The dipole moment μ_z of isocyanogen from energy bounds alone

Isocyanogen, CNCN, is linear, in the order C–N–C′–N′ along z. It has C–N = 1.19 Å, N–C′ = 1.31 Å and C′–N′ = 1.16 Å. Ĥ is the Coulomb Hamiltonian of 8 electrons (18 more are frozen) in 9 orbitals: 8σ² 9σ² 2π⁴ of Hartree–Fock (RHF) in cc-pVDZ, and the lowest 5 of the 7 virtual combinations closest to the STO-3G space. Its rounded integrals define a finite-basis problem, not the continuum one. Energies are in mEh, with totals counted from E(RHF) = −184.574 Eh. The Fock levels are 8σ −606 (92% on N′), 9σ −548 (94% on C), 2π −477 (45% on N′), 3π 156 (54% on C), 4π 376 (37% on C′) and 10σ 426 (50% on C′). Percentages are uncertified weights of orbitals on atoms and, below, of vectors in excitations i → a of the RHF determinant (only the largest are listed).

ψ is the lowest of 1386 ¹A₁ states (in C₂v), and A is the dipole moment μ_z, Σqz over all charges q, about the centre of nuclear charge (in D). Operators are projected on these states. Enclose ⟨A⟩ in ψ from the concavity of the lowest energy of Ĥ + λA, using a sharp floor under the second level and these trial states, found anew at each λ in fixed orbitals: configuration interaction truncated by excitation rank. Bounds are rounded outwards. Widths are taken from the printed bounds; other table entries, intermediate steps and diagnostics use unrounded values.

As exceptions, the worked example's bounds on ⟨A⟩, its δ, each λ* and ratios quoted in the text come from the printed numbers. The Ritz bound U is rounded up, and Temple's L down.

Shell by shell, RHF gives 8.071 (frozen electrons) − 2×9.132 (8σ) + 2×10.281 (9σ) − 4×2.971 (2π) ≈ −1.52. A's spectrum lies between A₋ = −45 and A₊ = 62. With ψ as a trial state, the lowest ¹A₁ level of Ĥ + λ(A + 1.5) obeys E₀(λ) ≤ E₀(0) + λ(⟨A⟩ + 1.5). So ⟨A⟩ is enclosed by a Ritz bound U ≥ E₀(0) and Temple's L = E − σ²/(β − E) ≤ E₀(±λ), where E and σ are a trial state's mean energy and spread. β is the second level (at λ = 0, 90% 2π → 3π) rounded down, and is proved by an untimed Cholesky factorization after lifting the lowest state. λ is in mEh per D.

CISDT (280 functions) has U = −77.2. At λ = 20, L = −108.87 − 73.655²/(243 + 108.87) ≈ −124.3, so ⟨A⟩ ≥ −1.5 + (−124.3 + 77.2)/20 ≈ −3.9. At λ = −20, L = −121.41 − 73.364²/(134 + 121.41) ≈ −142.5, so ⟨A⟩ ≤ −1.5 + (−77.2 + 142.5)/20 ≈ 1.8.
λ | E | σ | β | L | ⟨A⟩
−100 | −1302.9 | 151 | −1300 | −9201.2 | ≤ 89.8
−50 | −364.6 | 68.3 | −179 | −389.8 | ≤ 4.8
−20 | −121.4 | 73.4 | 134 | −142.5 | ≤ 1.8
−10 | −88.6 | 80.2 | 202 | −110.8 | ≤ 1.9
−5 | −80.4 | 81.9 | 228 | −102.2 | ≤ 3.5
0 | −77.2 | 82.4 | 246 | −98.3 | –
5 | −78.7 | 81.7 | 257 | −98.7 | ≥ −5.8
10 | −84.7 | 79.8 | 260 | −103.2 | ≥ −4.1
20 | −108.9 | 73.7 | 243 | −124.3 | ≥ −3.9
50 | −273.1 | 76.7 | −9 | −295.4 | ≥ −5.9
100 | −1218.2 | 154 | −1215 | −8549.3 | ≥ −86.3

Summed over excited states, the uncertified curvature −E₀″(0) is χ = 2×4.65²/471 (67% 2π → 3π) + 2×4.25²/619 (50% 9σ → 10σ) + 2×2.90²/738 (32% 2π → 4π) + 2×1.66²/759 (44% 9σ² → 3π²) + … ≈ 0.185. If the uncertainty δ = U − L(0) = 21.1 and χ stayed constant, ±λ would give a width of 2δ/λ + χλ, which is least, 5.6, at λ* = √(42.2/0.185) ≈ 15. Of the actual 5.7, rounding aside, about 66% comes from curvature, 28% from the errors of L and the rest from the error of U.

For each trial space, trying round λ in a range set by λ*, the excitation gap and A's spread, and with the width in units of 0.166, the distance from RHF's −1.515 to the uncertified true −1.349:
trial | dimension | ms each | δ | λ* | best λ tried | lower | upper | width
RHF | 1 | <0.1 | 410 | 67 | ±20 | −29 | 48 | 460
CISD | 68 | 0.6 | 32 | 19 | 20, −10 | −5.4 | 3.7 | 55
CISDT | 280 | 5 | 21 | 15 | ±20 | −3.9 | 1.8 | 34
CISDTQ | 726 | 48 | 0.91 | 3.1 | ±2 | −2.1 | −0.7 | 8.4
CISDTQ5 | 1128 | 180 | 0.33 | 1.9 | ±2 | −1.70 | −0.99 | 4.3
CISDTQ56 | 1339 | 340 | 0.0067 | 0.27 | ±0.2 | −1.41 | −1.29 | 0.72

From CISDT to CISDTQ56, δ shrinks 3100-fold and the width 48-fold. The RHF value, −1.515, is first excluded by CISDTQ56, and that proves that correlation in this space raises ⟨A⟩ by 0.10 to 0.23 D. ⟨A⟩ is negative, as CISDTQ is the first to prove, so that the N′ end is the negative one. Of the uncertified shift, 0.166, changes of occupation (chiefly 8σ −0.014, 9σ −0.030, 2π −0.094, 3π +0.080 and 4π +0.050) supply 0.297. The other −0.131 is off-diagonal, A_pq times the density matrix, with its largest terms from 3π–4π (4×6.09×(−0.0122) ≈ −0.30), 2π–3π (4×3.97×0.0135 ≈ 0.21) and 8σ–10σ (2×1.18×0.0459 ≈ 0.11).

Varying C′–N′, with new orbitals but λ kept near its best value above, CISDTQ56 gives:
C′–N′ | RHF value | β − U | δ | λ | lower | upper
1.00 Å | −1.2 | 367 | 0.0011 | ±0.1 | −1.036 | −0.996
1.16 Å | −1.52 | 326 | 0.0067 | ±0.2 | −1.41 | −1.29
1.30 Å | −1.77 | 277 | 0.049 | ±0.5 | −1.62 | −1.31
1.40 Å | −1.97 | 243 | 0.15 | ±1 | −1.77 | −1.24